Delsarte–Yudin and Cohn–Woo three-point bounds for 29 particles on the sphere S³ with the long-range repulsion −r

N = 29 classical particles lie on the unit sphere in ℝ⁴, and r is the chord between two. The energy E sums −r over all 406 pairs, and E₀ is its minimum.

Bounds are rounded outwards (lower ones down, upper ones up). The percentages that pairs and triples leave or close come from the printed bounds, and shares of the slack are rounded so that they add up.

With t = x·y = 1 − r²/2, a pair has f(t) = −(2 − 2t)^(1/2). The zonal polynomials of S³ are P₁ = t, P₂ = (4t² − 1)/3, P₃ = 2t³ − t, P₄ = (16t⁴ − 12t² + 1)/5, P₅ = (16t⁵ − 16t³ + 3t)/3, P₆ = (64t⁶ − 80t⁴ + 24t² − 1)/7, … By the addition theorem, each structure factor S_k = 1 + (2/29) Σ_pairs P_k(t) is a sum of squares. For h = Σ c_k P_k,
E = 420.5 c₀ − 14.5 h(1) + Σ_pairs (f − h) + 14.5 Σ_(k≥1) c_k S_k,
so E₀ ≥ 420.5 c₀ − 14.5 h(1) if h ≤ f and c₁, c₂, … ≥ 0.

Where should h touch f? The uniform moments are ⟨t^j⟩ = 0, 1/4, 0, 1/8, 0, 5/64, … If S₁ to S_m vanished, a particle's 28 partners would have Σ t^j = 29⟨t^j⟩ − 1 = −1, 25/4, −1, 21/8, −1, 81/64, … up to j = m. Rule m, the Gauss or Radau quadrature for these sums, puts w partners at each root t of a polynomial. As f's derivatives are nonnegative, its Hermite interpolant there is an h ≤ f. Each has c_k ≥ 0, and proves E₀ ≥ 14.5 Σ w f. The last column is the rule's own 1 + Σ w P_(m+1)(t), which no real configuration can make negative. All entries are calculated from the unrounded t and w.
m | polynomial | t (w) | f(t) | lower bound | S_(m+1)
1 | 28t + 1 | −1/28 (28) | −1.439 | −584.4 | −8.3
2 | (t + 1)(36t − 7) | −1 (5.4), 7/36 (22.6) | −2.000, −1.269 | −572.50 | −8.5
3 | 32t² + 4t − 7 | −0.534 (13.21), 0.409 (14.79) | −1.752, −1.087 | −568.583 | −3.6
4 | (t + 1)(42t² − 6t − 7) | −1 (1.77), −0.343 (14.45), 0.486 (11.78) | −2.000, −1.639, −1.014 | −567.900 | −2.8
5 | 30t³ + 12t² − 11t − 2 | −0.765 (5.37), −0.164 (12.8), 0.530 (9.84) | −1.879, −1.526, −0.9698 | −567.6992 | 0.28
At m = 6 the rule needs w = −0.41 at t = −1. Rule 5 has S₇ = 4.6, S₈ = 1.5, S₉ = −1.6, S₁₀ = 0.99, S₁₁ = 1.0. Imposing S_k ≥ 0 up to k = 20 gives −567.6847.

For an explicit h of degree 5, round the nodes to −0.8, −0.8, −0.2, −0.2, 0.5, 0.5 (doubled where h is tangent). Calculated unrounded and shown to 6 decimals, f's divided differences are
order 0: −1.897367, −1.897367, −1.549193, −1.549193, −1, −1
order 1: 0.527046, 0.580289, 0.645497, 0.784562, 1
order 2: 0.088737, 0.108681, 0.198664, 0.307769
order 3: 0.033239, 0.069218, 0.155864
order 4: 0.027676, 0.066651
order 5: 0.029981
h = −1.897367 + 0.527046(t + 0.8) + 0.088737(t + 0.8)² + 0.033239(t + 0.8)²(t + 0.2) + 0.027676(t + 0.8)²(t + 0.2)² + 0.029981(t + 0.8)²(t + 0.2)²(t − 0.5)
= −1.414358 + 0.705762t + 0.174906t² + 0.098185t³ + 0.072647t⁴ + 0.029981t⁵
= −1.361551 + 0.764224 P₁ + 0.172044 P₂ + 0.064083 P₃ + 0.022702 P₄ + 0.005621 P₅.
Here f − h = (t + 0.8)²(t + 0.2)²(t − 0.5)² f⁽⁶⁾(ξ)/720 ≥ 0, h(1) = −0.332877 and E₀ ≥ −567.706.

Could real particles follow rule 5? Call its shells A, B, C. The polynomials ℓ_a = Σ ℓ_ak P_k that are 1 on shell a and 0 on the others are 0.2093 − 0.4695 P₁ + 0.9639 P₂, 0.3726 − 0.5647 P₁ − 1.7981 P₂, 0.4181 + 1.0342 P₁ + 0.8343 P₂. Sums of their products would be uniform averages, so a pair in shell c, at t, would carry 29 Σ ℓ_ak ℓ_bk P_k(t)/n_k − ℓ_a(1)δ_bc − ℓ_b(1)δ_ac triangles with the other sides a and b, where n_k = 1, 4, 9 counts harmonics. The table uses the unrounded t and ℓ, and takes each triangle on one of its sides.
ab on c | Gram determinant | count
AA on A | −1.653 | −0.02
AB on A | −0.391 | 0.282
AC on A | 0.169 | 4.105
BB on A | 0.319 | 6.919
BC on A | 0.24 | 5.595
CC on A | −0.576 | 0.138
BB on B | 0.91 | 4.529
BC on B | 0.694 | 4.364
CC on B | 0.319 | 3.127
CC on C | 0.455 | 4.695
The count is negative for AA on A. The count is positive, although a negative determinant forbids the triangle, for AB on A and CC on A.

For three distinct particles x, y, z let u = x·y, v = x·z, p = y·z − uv and q = (1 − u²)(1 − v²). The zonal polynomials of the azimuths about x become Q₀ = 1, Q₁ = p, Q₂ = (3p² − q)/2, Q₃ = (5p³ − 3pq)/2, Q₄ = (35p⁴ − 30p²q + 3q²)/8, Q₅ = (63p⁵ − 70p³q + 15pq²)/8, … Averaged over triples, M_k[i, j] = 27⟨u^i v^j Q_k⟩ + ⟨u^(i+j) (1 − u²)^k⟩ is positive semidefinite, by the same addition theorem, and the Gram determinant requires q ≥ p². A semidefinite program adds this up to total degree D, and interval arithmetic verifies its bound.
D | moments | nearest shells t (w) with w > 0.06, uncertified | lower bound | seconds
10 | 66 | −0.8 (4.2), −0.4 (4.9), −0.08 (9.4), 0.54 (9.5) | no gain | 0.8
12 | 101 | …, −0.38 (5), −0.17 (2.4), −0.05 (6.9), 0.54 (9.1), 0.58 (0.3) | −567.6833 | 1.1
14 | 146 | …, −0.48 (1.3), −0.29 (6.3), −0.04 (6.6), 0.36 (0.5), 0.54 (9) | −567.6795 | 3.4
16 | 203 | …, −0.38 (5), −0.13 (7.3), 0.09 (2.1), 0.39 (0.8), 0.55 (8.6) | −567.6740 | 13

The best of 1000 numerical descents has, numerically, 8 kinds of site, with t from −0.9 to 0.620. Its verified energy gives −567.6740 ≤ E₀ ≤ −567.6510. Random positions average −551.40, so the correlation energy (the amount that the upper bound saves) is 16.25. Pairs alone leave 0.21% of the correlation energy. Triples close 0% of that at D = 10, 4.2% at D = 12, 15.4% at D = 14 and 31.8% at D = 16, leaving 0.14%.

At D = 16 the gain over pairs (uncertified) falls to 15% without M₁, 38% without M₂, 27% without M₃, 70% without M₄ and 48% without M₅. It stays above 95% without any one of q ≥ p² and M₀. These tests don't cover the other constraints. S₁ to S₉ are 0, 0, 0, 0.0035, 0.00020, 0.85, 3.7, 1.0, 0.18 in the relaxed optimum (where 0 means under 10⁻⁴) and 2.2×10⁻¹⁰, 1.7×10⁻⁵, 0.00023, 6.9×10⁻⁵, 0.0071, 1.3, 2.9, 0.92, 0.74 in the trial. On the trial, the certificate's slack comes from penalized triangles (31%), M₄ (22%), M₅ (20%), M₆ (9%), M₃ (9%) and smaller terms (9%). No pair's slack can exceed the gap, so interval bounds on it show that a ground state has every r ≥ 0.25.